Electrons at fillings 2/9, 2/5 and 5/7 of graphene's N = 2 Landau level, with Rytova–Keldysh screening

Spin-polarized electrons on the infinite plane are confined to graphene's N = 2 Landau level, with ν particles per flux quantum. Lengths are in magnetic lengths ℓ, and energies in e²/ℓ. The sheet is polarizable, with screening length 4. The pair potential is v(r) = ∫₀^∞ exp(−z) dz/√(r² + 16z²), with transform v̂(k) = 2π/(k(1 + 4k)). The level's form factor is F = 1 − (3/4)x + (1/16)x², with x = k². We bound ε, the least interaction energy per particle less the uniform mean field, in this projected model.

Bounds are rounded outwards: lower ones and their terms down, and upper ones (the trial states' energies) up. Gaps and percentages come from the printed numbers.

The guiding centres Rⱼ have a structure factor s = ⟨|Σⱼ exp(ik·Rⱼ)|²⟩/N ≥ 0, averaged over angles and without the mean density's peak. Write x = k² and [f] = ∫s f exp(−x/2) dx. A particle has on average aₘ = 2ν − 2(−1)ᵐ + [Lₘ] ≥ 0 partners of relative angular momentum m, with Laguerre's Lₘ(x). The statistics make aₘ = 0 for even m. Pairs of holes can't be negative in number either, so aₘ ≥ 8 − 4/ν for odd m. With U = (1 − (3/4)x + (1/16)x²)² v̂/(4π), ε = ε₀ + [U]/2, where ε₀ = −½∫U exp(−x/2) dx = −0.149418, rounded down. Since s ≥ 0, any W ≤ U has [W] ≤ [U]. A certificate is a W whose moment the constraints bound from below. Interval arithmetic proves each inequality for all x > 0.

Those are the pair constraints. For three-fermion operators O, ⟨O†O + OO†⟩ ≥ 0 gives matrix conditions on the same unknowns. T2 is for a pair with odd m and a hole with angular momentum j about it, up to some m + j. Its diagonal is aₘ/4 + [ψ] ≥ 1, where ψ = 2(i!/(i + l)!) xˡ Lᵢ⁽ˡ⁾(x)² exp(−x/2), i = min(m, j) and l = |m − j|. T1 is for three particles, up to some total angular momentum, and starts with 3a₁ + a₃ ≥ 16 − 16/(3ν).

ν = 2/9.
W = 0.0074L₀ + 0.0046L₂ + 0.0046L₃ + 0.0025L₄ + 0.0007L₅ = 0.0198 − 0.0365x + 0.0404x²/2 − 0.0216x³/6 + 0.006x⁴/24 − 0.0007x⁵/120 ≤ U

x | 0.5 | 1 | 1.7 | 4 | 6 | 10 | 14.3
U | 0.07580 | 0.00977 | 0.00055 | 0.02778 | 0.02954 | 0.00072 | 0.07655
W | 0.00617 | 0.00014 | 0.00045 | 0.02463 | 0.02904 | −0.00853 | 0.06728

So [W] = 0.0184 − 0.0396ν + 0.0046a₃ + 0.0007a₅, and ε ≥ −0.14942 + 0.00480 = −0.14462.

ν = 2/5.
W = 0.00628L₀ + 0.00394L₂ + 0.00361L₃ + 0.0018L₄ + 0.00033L₅ = 0.01596 − 0.02756x + 0.02887x²/2 − 0.01411x³/6 + 0.00345x⁴/24 − 0.00033x⁵/120 ≤ U

x | 0.5 | 1 | 1.6 | 4 | 7.5 | 10 | 17.1
U | 0.07580 | 0.00977 | 0.00010 | 0.02778 | 0.01880 | 0.00072 | 0.2868
W | 0.00550 | 0.00062 | 0.00010 | 0.02016 | 0.01869 | −0.00531 | 0.2771

So [W] = 0.01616 − 0.03192ν + 0.00361a₃ + 0.00033a₅, and ε ≥ −0.14942 + 0.00169 = −0.14773.

ν = 5/7.
W = 0.0073L₀ + 0.00449L₂ + 0.00439L₃ + 0.00233L₄ + 0.00055L₅ = 0.01906 − 0.03422x + 0.03714x²/2 − 0.01921x³/6 + 0.00508x⁴/24 − 0.00055x⁵/120 ≤ U

x | 0.5 | 1 | 1.7 | 4 | 6.4 | 10 | 14.9
U | 0.07580 | 0.00977 | 0.00055 | 0.02778 | 0.02733 | 0.00072 | 0.1079
W | 0.00621 | 0.00042 | 0.00053 | 0.02389 | 0.02729 | −0.00947 | 0.1077

So [W] ≥ 0.002987 + 0.00439(a₃ − 12/5) + 0.00055(a₅ − 12/5), and ε ≥ −0.149418 + 0.001493 = −0.147925.

Upper bounds come from Hartree–Fock states. Uniform occupation gives νε₀, and each density wave adds its direct energy less its exchange.

State | ν = 2/9 | ν = 2/5 | ν = 5/7
uniform occupation | −0.0332 | −0.0597 | −0.10672
stripes | −0.1244 (period 6) | −0.1343 (period 5.7) | −0.14122 (period 5.8)
triangular Wigner crystal | −0.1356 | −0.1346 | −0.14372 (of holes)
triangular crystal of 2-particle bubbles | −0.1292 | −0.1383 | −0.14383 (of holes)
triangular crystal of 3-particle bubbles | −0.1109 | −0.1360 | −0.13965 (of holes)
triangular crystal of 4-particle bubbles | – | −0.1301 | −0.13368 (of holes)

Optimized lower bounds follow, first from the pair constraints up to a given m, and last with one group of them left out.

Constraints | ν = 2/9 | ν = 2/5 | ν = 5/7 | Time
s ≥ 0 alone | −0.1495 | −0.1495 | −0.14942 | –
m ≤ 1 | −0.1495 | −0.1495 | −0.14942 | 0.05 s
m ≤ 3 | −0.1477 | −0.1490 | −0.14893 | 0.08 s
m ≤ 5 | −0.1445 | −0.1477 | −0.14793 | 0.08 s
m ≤ 7 | −0.1443 | −0.1476 | −0.14791 | 0.1 s
m ≤ 11 | −0.1442 | −0.1476 | −0.14789 | 0.1 s
m ≤ 15 | −0.1442 | −0.1475 | −0.14788 | 0.1 s
m ≤ 19 | −0.1441 | −0.1475 | −0.14788 | 0.2 s
pairs and T1 to 15 | −0.1441 | −0.1469 | −0.14788 | 0.3 s
pairs and T2 to 4 | −0.1441 | −0.1474 | −0.14788 | 0.2 s
pairs and T2 to 10 | −0.1438 | −0.1461 | −0.14764 | 0.8 s
pairs and T1 to 15 and T2 to 16 | −0.1429 | −0.1455 | −0.14725 | 1.4 s
m ≤ 19 without the statistics' zeros | −0.1442 | −0.1477 | −0.14789 | –
m ≤ 19 without aₘ ≥ 0 | −0.1493 | −0.1494 | −0.14788 | –
m ≤ 19 without hole pairs | – | – | −0.14937 | –

With gaps relative to the best trial state's gain over uniform occupation:
At ν = 2/9, −0.1429 ≤ ε ≤ −0.1356 (7.1%); T1 and T2 close 14% of the gap that pairs leave.
At ν = 2/5, −0.1455 ≤ ε ≤ −0.1383 (9.2%); T1 and T2 close 22% of the gap that pairs leave.
At ν = 5/7, −0.14725 ≤ ε ≤ −0.14383 (9.2%); T1 and T2 close 16% of the gap that pairs leave.

The first amplitudes at the relaxations' optima are uncertified, and 0 means under 0.0005.

m | 1 | 3 | 5 | 7
pseudopotential Vₘ | 0.238 | 0.205 | 0.174 | 0.154
ν = 2/9: aₘ with pair constraints | 0 | 0 | 0 | 3.39
with T1 and T2 | 0.13 | 0 | 0.59 | 1.13
in the best trial state | 0.03 | 0.31 | 1.03 | 1.64
ν = 2/5: aₘ with pair constraints | 1.28 | 0 | 0.95 | 5.18
with T1 and T2 | 1.26 | 0.18 | 2.15 | 1.50
in the best trial state | 1.14 | 0.86 | 1.67 | 2.07
ν = 5/7: aₘ with pair constraints | 2.57 | 2.40 | 2.40 | 4.60
with T1 and T2 | 2.63 | 2.40 | 2.84 | 2.93
in the best trial state | 2.80 | 2.46 | 2.64 | 2.87